From density inequalities to an energy bound: W¹⁷⁺

The tungsten ion W¹⁷⁺ has 57 electrons and a fixed nucleus, with H = Σᵢ(−½∇ᵢ² − 74/rᵢ) + W (continuum, nonrelativistic, atomic units), where W sums 1/rᵢⱼ over 1596 pairs. A state with density ρ has kinetic energy T ≥ K∫ρ^(5/3) with K = 2.235 (Lieb–Thirring, with Frank, Hundertmark, Jex and Nam's constant), and ⟨W⟩ ≥ D(ρ) − C∫ρ^(4/3) with C = 1.68 (Lieb–Oxford), where D is the Hartree energy. Use them to bound W¹⁷⁺'s lowest energy E.

Bounds are rounded outwards (lower ones down, upper ones up). Gaps and percentages come from the printed numbers.

The Hartree–Fock determinant [Kr] 4d¹⁰ 4f¹¹ ⁴I° gives E ≤ −15185. It has T = 15185 against K∫ρ^(5/3) = 11245, and a repulsion 290 below its Hartree energy against the allowance C∫ρ^(4/3) = 633 (ρ spherically averaged). So Lieb–Thirring gives away 3940, or 26% of T, and Lieb–Oxford 343.

Without W, Lieb–Thirring gives E ≥ −1.471 × 74² × 57^(1/3) ≥ −31001, where the exact shells give −74²(2/2 + 8/8 + 18/18 + 29/32) ≥ −21391. To keep W, use D(ρ) ≥ ∫Vρ − D(σ), which drops D(ρ − σ) ≥ 0. Here σ is a sum of Gaussians of charges q and radii a, with the potential V = Σq erf(r/a)/r. Then E ≥ 57μ − D(σ) + ∫min[Kρ^(5/3) − Cρ^(4/3) − (74/r − V + μ)ρ], minimized over ρ at each point. With (q, a) = (1.1, 0.0075), (5.7, 0.036), (18.5, 0.11), (31.9, 0.33) and μ = −20, E ≥ −23430. That is still 2039 below the bare shells.

Instead, apply Lieb–Thirring only to a share ε of T, just to tame the concave term, and keep the rest exact. As f(ρ) = εKρ^(5/3) − Cρ^(4/3) ≥ −C²ρ/(4εK), that costs about εT + 57C²/(4εK) = 15185ε + 18.0/ε, which suggests ε ≈ 0.034. The full bound is best at ε = 0.034, which leaves 57 electrons in h = −0.483∇² − 74/r + V − C²/(0.136K), a shift of about 9.29. Then (q, a) = (1.3, 0.012), (5.1, 0.047), (16.2, 0.13), (34.3, 0.41) gives D(σ) ≤ 5296.45 (the unrounded sum of self-energies near 56.2, 221, 805, 1145 and cross terms near 154, 182, 123, 674, 478, 1458) and, per electron, the lower bounds 1s² −2423.88, 2s² −414.25, 2p⁶ −397.30, 3s² −111.48, 3p⁶ −103.72, 3d¹⁰ −89.26, 4s² −39.56, 4p⁶ −36.37, 4d¹⁰ −30.58, 4f¹¹ −23.11, so E ≥ −10655.29 − 5296.45 ≥ −15952.

A better line under f is a tangent to its convex envelope g, taken at the local value of σ: f(ρ) ≥ g(σ) + g′(σ)(ρ − σ). For ε = 0.048, g = f above ρ = (C/(2εK))³ = 480, where the determinant has about 14 electrons. Now h = −0.476∇² − 74/r + V + g′(σ), with (q, a) = (0.17, 0.0061), (1.2, 0.014), (5.7, 0.049), (16.8, 0.14), (33, 0.41). The tables give its terms at a few radii (adding V's parts as rounded), and then its filled levels beside the unscreened ones.

r | σ | V | g′(σ)
0.01 | 65800 | 17 + 83 + 129 + 135 + 91 = 455 | 201
0.02 | 18700 | 8 + 57 + 124 + 134 + 91 = 414 | 66.5
0.05 | 4120 | 3 + 24 + 97 + 130 + 90 = 344 | 10.0
0.1 | 876 | 2 + 12 + 57 + 116 + 89 = 276 | −5.06
0.2 | 211 | 0.8 + 6.0 + 28.5 + 80.4 + 84.1 = 199.8 | −6.58
0.5 | 19.4 | 0.3 + 2.4 + 11.4 + 33.6 + 60.4 = 108.1 | −6.58
1 | 0.224 | 0.2 + 1.2 + 5.7 + 16.8 + 33.0 = 56.9 | −6.58

subshell | electrons | −74²/(1.904n²) | determinant's orbital energy | level ≥
1s | 2 | −2876 | −2377 | −2331.84
2s | 2 | −719 | −408 | −403.07
2p | 6 | −719 | −391 | −388.11
3s | 2 | −320 | −106 | −107.06
3p | 6 | −320 | −98.4 | −100.05
3d | 10 | −320 | −83.9 | −87.01
4s | 2 | −180 | −33.3 | −36.65
4p | 6 | −180 | −30.0 | −33.64
4d | 10 | −180 | −23.8 | −28.11
4f | 11 | −180 | −15.9 | −20.59

With D(σ) ≤ 5355.49 (the unrounded sum of self-energies near 1.89, 41.0, 265, 804, 1060 and cross terms near 15.1, 22.1, 23.0, 15.4, 151, 162, 109, 728, 514, 1444) and ∫[σg′(σ) − g(σ)] ≤ 194.39, E ≥ −10265.73 − 5355.49 − 194.39 ≥ −15816. Other shares, with σ refitted, give:

ε | constant shift: E ≥ | tangent: E ≥ | gain
0.01 | −16848 | −16847 | 1
0.02 | −16102 | −16076 | 26
0.1 | −16734 | −15961 | 773
0.2 | −18713 | −16397 | 2316

Evaluating each step in the determinant splits the gap (uncertified):

step | constant, ε = 0.034 | tangent, ε = 0.048
Lieb–Oxford | 343 | 343
Lieb–Thirring on εT | 134 | 189
replacing f by a line | 279 | 91
D(ρ − σ) | 1 | 1
the rest (orbital relaxation, mesh and rounding) | 10 | 7

The pointwise, constant and tangent bounds miss the determinant by 54%, 5.1% and 4.2% of its energy. In the last, Lieb–Oxford causes 54% of the gap. The bound −15816 closes 90% of the bare shells' gap. Onsager's smearing, which needs no share of T, gives the best bound, E ≥ −15462. The pointwise, constant and tangent bounds took 0.8, 1 and 10 seconds, but the constant one started from the σ of Onsager's bound, which took 6.